Frustration among nine commuting Pauli strings on four qubits

Each site has a spin ½ with Pauli matrices X, Y, Z, and a string is a product of these. Using the relations among its commuting terms, find the lowest eigenvalue E₀ of
  (a) H = 3X₁Z₄ − 2Y₂Y₃ − X₁Z₂Z₃ − 2X₁X₂X₃ − 2Y₁Y₂X₄ − Z₁Y₃Y₄ − Z₂Z₃Z₄ + 2X₂X₃Z₄ − 2Z₁X₂Z₃X₄
  (b) H = −Z₁Z₄ − Y₂Y₃ − Z₁X₂X₃ − 3Y₁Y₂X₄ − X₁Y₂Y₄ − 3Z₂Z₃Z₄ − X₂X₃Z₄ − Y₁X₂Z₃Y₄ − 3Y₁Z₂X₃Y₄
  (c) H = X₁Y₄ + 2Y₂Y₃ − 2X₁Z₂X₃ − X₁X₂Z₃ + 2Z₁Y₃X₄ + 2Y₁Y₃Z₄ − X₂Z₃Y₄ − 2Z₂X₃Y₄ − 2Y₁Z₂Z₃X₄
  (d) H = −Z₁Z₄ − Y₂Y₃ − Y₁Y₃X₄ − X₁Y₃Y₄ − 2X₂Z₃Z₄ − 2Z₂X₃Z₄ − 2Y₁X₂X₃Y₄ − 2Y₁Z₂Z₃Y₄ − X₁X₂X₃X₄

(a) Give each string the sign that H favours: g₁ = −X₁Z₄, g₂ = Y₂Y₃, g₃ = X₁Z₂Z₃, g₄ = X₁X₂X₃, g₅ = Y₁Y₂X₄, g₆ = Z₁Y₃Y₄, g₇ = Z₂Z₃Z₄, g₈ = −X₂X₃Z₄, g₉ = Z₁X₂Z₃X₄. With the projectors uₖ = (1 − gₖ)/2,
  H = −16 + 6u₁ + 4u₂ + 2u₃ + 4u₄ + 4u₅ + 2u₆ + 2u₇ + 4u₈ + 4u₉.

Where a product is −1, at least one factor is −1. Among the frustrated products are
  g₂g₃g₄ = (−X₁X₂X₃)(X₁X₂X₃) = −1, so u₂ + u₃ + u₄ ≥ 1
  g₆g₈g₉ = (−Z₁X₂Z₃X₄)(Z₁X₂Z₃X₄) = −1, so u₆ + u₈ + u₉ ≥ 1
  g₁g₅g₇g₉ = (Z₁Y₂Y₄)(Z₂Z₃Z₄)(Z₁X₂Z₃X₄) = (−Z₁X₂Z₃X₄)(Z₁X₂Z₃X₄) = −1, so u₁ + u₅ + u₇ + u₉ ≥ 1
With weights 2, 2 and 2 they add up to 2u₁ + 2u₂ + 2u₃ + 2u₄ + 2u₅ + 2u₆ + 2u₇ + 2u₈ + 4u₉ ≥ 6. No coefficient exceeds H's, so E₀ ≥ −16 + 6 = −10.

The strings g₁, g₂, g₃ and g₅ are independent, so some state has g₁ = g₂ = g₅ = 1, g₃ = −1. In it
  g₄ = −g₂g₃ = 1
  g₆ = g₁g₂g₅ = 1
  g₇ = −g₁g₃ = 1
  g₈ = −g₁g₂g₃ = 1
  g₉ = g₃g₅ = −1
It pays for g₃ and g₉, and has energy −16 + 2 + 4 = −10. The bounds meet, so E₀ = −10.

(b) Let g₁ = Z₁Z₄, g₂ = Y₂Y₃, g₃ = Z₁X₂X₃, g₄ = Y₁Y₂X₄, g₅ = X₁Y₂Y₄, g₆ = Z₂Z₃Z₄, g₇ = X₂X₃Z₄, g₈ = Y₁X₂Z₃Y₄, g₉ = Y₁Z₂X₃Y₄. Then
  H = −15 + 2u₁ + 2u₂ + 2u₃ + 6u₄ + 2u₅ + 6u₆ + 2u₇ + 2u₈ + 6u₉.

Among the frustrated products are
  g₂g₆g₇ = (−X₂X₃Z₄)(X₂X₃Z₄) = −1, so u₂ + u₆ + u₇ ≥ 1
  g₃g₅g₉ = (−Y₁Z₂X₃Y₄)(Y₁Z₂X₃Y₄) = −1, so u₃ + u₅ + u₉ ≥ 1
With weights 2 and 2 they add up to 2u₂ + 2u₃ + 2u₅ + 2u₆ + 2u₇ + 2u₉ ≥ 4, so E₀ ≥ −15 + 4 = −11.

The strings g₁, g₂, g₃ and g₄ are independent, so some state has g₁ = g₂ = g₄ = 1, g₃ = −1. In it
  g₅ = g₁g₄ = 1
  g₆ = −g₁g₂g₃ = 1
  g₇ = g₁g₃ = −1
  g₈ = −g₁g₂g₃g₄ = 1
  g₉ = −g₁g₃g₄ = 1
It pays for g₃ and g₇, and has energy −15 + 2 + 2 = −11. The bounds meet, so E₀ = −11.

(c) Let g₁ = −X₁Y₄, g₂ = −Y₂Y₃, g₃ = X₁Z₂X₃, g₄ = X₁X₂Z₃, g₅ = −Z₁Y₃X₄, g₆ = −Y₁Y₃Z₄, g₇ = X₂Z₃Y₄, g₈ = Z₂X₃Y₄, g₉ = Y₁Z₂Z₃X₄. Then
  H = −15 + 2u₁ + 4u₂ + 4u₃ + 2u₄ + 4u₅ + 4u₆ + 2u₇ + 4u₈ + 4u₉.

Among the frustrated products are
  g₁g₃g₈ = (−Z₂X₃Y₄)(Z₂X₃Y₄) = −1, so u₁ + u₃ + u₈ ≥ 1
  g₂g₃g₄ = (−X₁X₂Z₃)(X₁X₂Z₃) = −1, so u₂ + u₃ + u₄ ≥ 1
  g₂g₇g₈ = (−Z₂X₃Y₄)(Z₂X₃Y₄) = −1, so u₂ + u₇ + u₈ ≥ 1
With weights 2, 2 and 2 they add up to 2u₁ + 4u₂ + 4u₃ + 2u₄ + 2u₇ + 4u₈ ≥ 6, so E₀ ≥ −15 + 6 = −9.

The strings g₁, g₂, g₃ and g₅ are independent, so some state has g₁ = g₂ = g₅ = 1, g₃ = −1. In it
  g₄ = −g₂g₃ = 1
  g₆ = g₁g₅ = 1
  g₇ = g₁g₂g₃ = −1
  g₈ = −g₁g₃ = 1
  g₉ = −g₃g₅ = 1
It pays for g₃ and g₇, and has energy −15 + 4 + 2 = −9. The bounds meet, so E₀ = −9.

(d) Let g₁ = Z₁Z₄, g₂ = Y₂Y₃, g₃ = Y₁Y₃X₄, g₄ = X₁Y₃Y₄, g₅ = X₂Z₃Z₄, g₆ = Z₂X₃Z₄, g₇ = Y₁X₂X₃Y₄, g₈ = Y₁Z₂Z₃Y₄, g₉ = X₁X₂X₃X₄. Then
  H = −13 + 2u₁ + 2u₂ + 2u₃ + 2u₄ + 4u₅ + 4u₆ + 4u₇ + 4u₈ + 2u₉.

Among the frustrated products are
  g₁g₇g₉ = (−X₁X₂X₃X₄)(X₁X₂X₃X₄) = −1, so u₁ + u₇ + u₉ ≥ 1
  g₂g₇g₈ = (−Y₁Z₂Z₃Y₄)(Y₁Z₂Z₃Y₄) = −1, so u₂ + u₇ + u₈ ≥ 1
  g₃g₆g₈ = (−Y₁Z₂Z₃Y₄)(Y₁Z₂Z₃Y₄) = −1, so u₃ + u₆ + u₈ ≥ 1
With weights 2, 2 and 2 they add up to 2u₁ + 2u₂ + 2u₃ + 2u₆ + 4u₇ + 4u₈ + 2u₉ ≥ 6, so E₀ ≥ −13 + 6 = −7.

The strings g₁, g₂, g₃ and g₅ are independent, so some state has g₁ = g₂ = g₃ = g₅ = 1. In it
  g₄ = g₁g₃ = 1
  g₆ = g₂g₅ = 1
  g₇ = g₃g₅ = 1
  g₈ = −g₂g₃g₅ = −1
  g₉ = −g₁g₃g₅ = −1
It pays for g₈ and g₉, and has energy −13 + 4 + 2 = −7. The bounds meet, so E₀ = −7.